The critical coupling of a confined well in two dimensions

(a) A particle in two dimensions is kept in r < 1, with ψ = 0 at r = 1. It has H = p² − λv, with ħ = 1 and v = 2 − r². Enclose the coupling λ₁ above which it has a negative level with angular momentum ℓ = 2.
(b) As in (a), with v = 2 − r⁴.

Bounds are rounded outwards (lower ones down, upper ones up). Gaps and percentages come from the rounded numbers as printed.

(a) Writing ψ = r²e^(2iθ)f(r) makes f a radial function in 6 dimensions, with ∇²f = f″ + 5f′/r and weight r⁵. The wall sets f(1) = 0. Let G invert f ↦ −∇²f; here Grⁿ = (1 − rⁿ⁺²)/((n + 2)(n + 6)). Then 1/λ₁ is the top eigenvalue of the positive Birman–Schwinger operator K = Gv. The trace of K is (Gv)(0) = 1/6 − 1/32 = 13/96, so λ₁ ≥ 96/13 > 7.3.

For f > 0 and g = Kf, −∇²g = vf, so Barta's inequality and the Rayleigh quotient of g give inf f/g ≤ λ₁ ≤ ∫vfg/∫vg². Integrals use ∫rⁿ = 1/(n + 6) with the weight.

With f = 1 − r², vf = 2 − 3r² + r⁴ and g = (1/480)h, where h = 43 − 80r² + 45r⁴ − 8r⁶.
  (43 − 37r² + 8r⁴)(f/g − 11) = 7 + 407r² − 88r⁴ = r²(407 − 88r²) + 7 ≥ 0
  ∫vfh = 43/3 − 289/8 + 373/10 − 77/4 + 69/14 − 1/2 = 577/840
  ∫vh² = 1849/3 − 15609/8 + 2742 − 4341/2 + 7249/7 − 4745/16 + 424/9 − 16/5 = 98927/5040
So λ₁ ≥ 11 and λ₁ ≤ 480·(577/840)/(98927/5040) < 16.8.

So 11.0 ≤ λ₁ ≤ 16.8, a gap of 35% of λ₁ itself. Numerically (uncertified) λ₁ ≈ 16.46. On the same scale the lower bounds 7.3 and 11.0 miss it by 56% and 33%, and the upper by 2.1%.

(b) The trace of K is (Gv)(0) = 1/6 − 1/60 = 3/20, so λ₁ ≥ 20/3 > 6.66.

With f = 1 − r², vf = 2 − 2r² − r⁴ + r⁶ and g = (1/480)h, where h = 47 − 80r² + 30r⁴ + 8r⁶ − 5r⁸.
  (47 − 33r² − 3r⁴ + 5r⁶)(f/g − 51/5) = 3/5 + 1683r²/5 + 153r⁴/5 − 51r⁶ = r²(1 − r²)(102/5 + 51r²) + 1581r²/5 + 3/5 ≥ 0
  ∫vfh = 47/3 − 127/4 + 173/10 + 83/12 − 68/7 + 2 + 13/18 − 1/4 = 1123/1260
  ∫vh² = 2209/3 − 1880 + 16231/10 − 48 − 780 + 413 + 21 − 72 + 13 + 10/3 − 25/26 = 5617/195
So λ₁ ≥ 51/5 = 10.2 and λ₁ ≤ 480·(1123/1260)/(5617/195) < 14.86.

So 10.20 ≤ λ₁ ≤ 14.86, a gap of 32% of λ₁ itself. Numerically (uncertified) λ₁ ≈ 14.593. On the same scale the lower bounds 6.66 and 10.20 miss it by 54% and 30%, and the upper by 1.8%.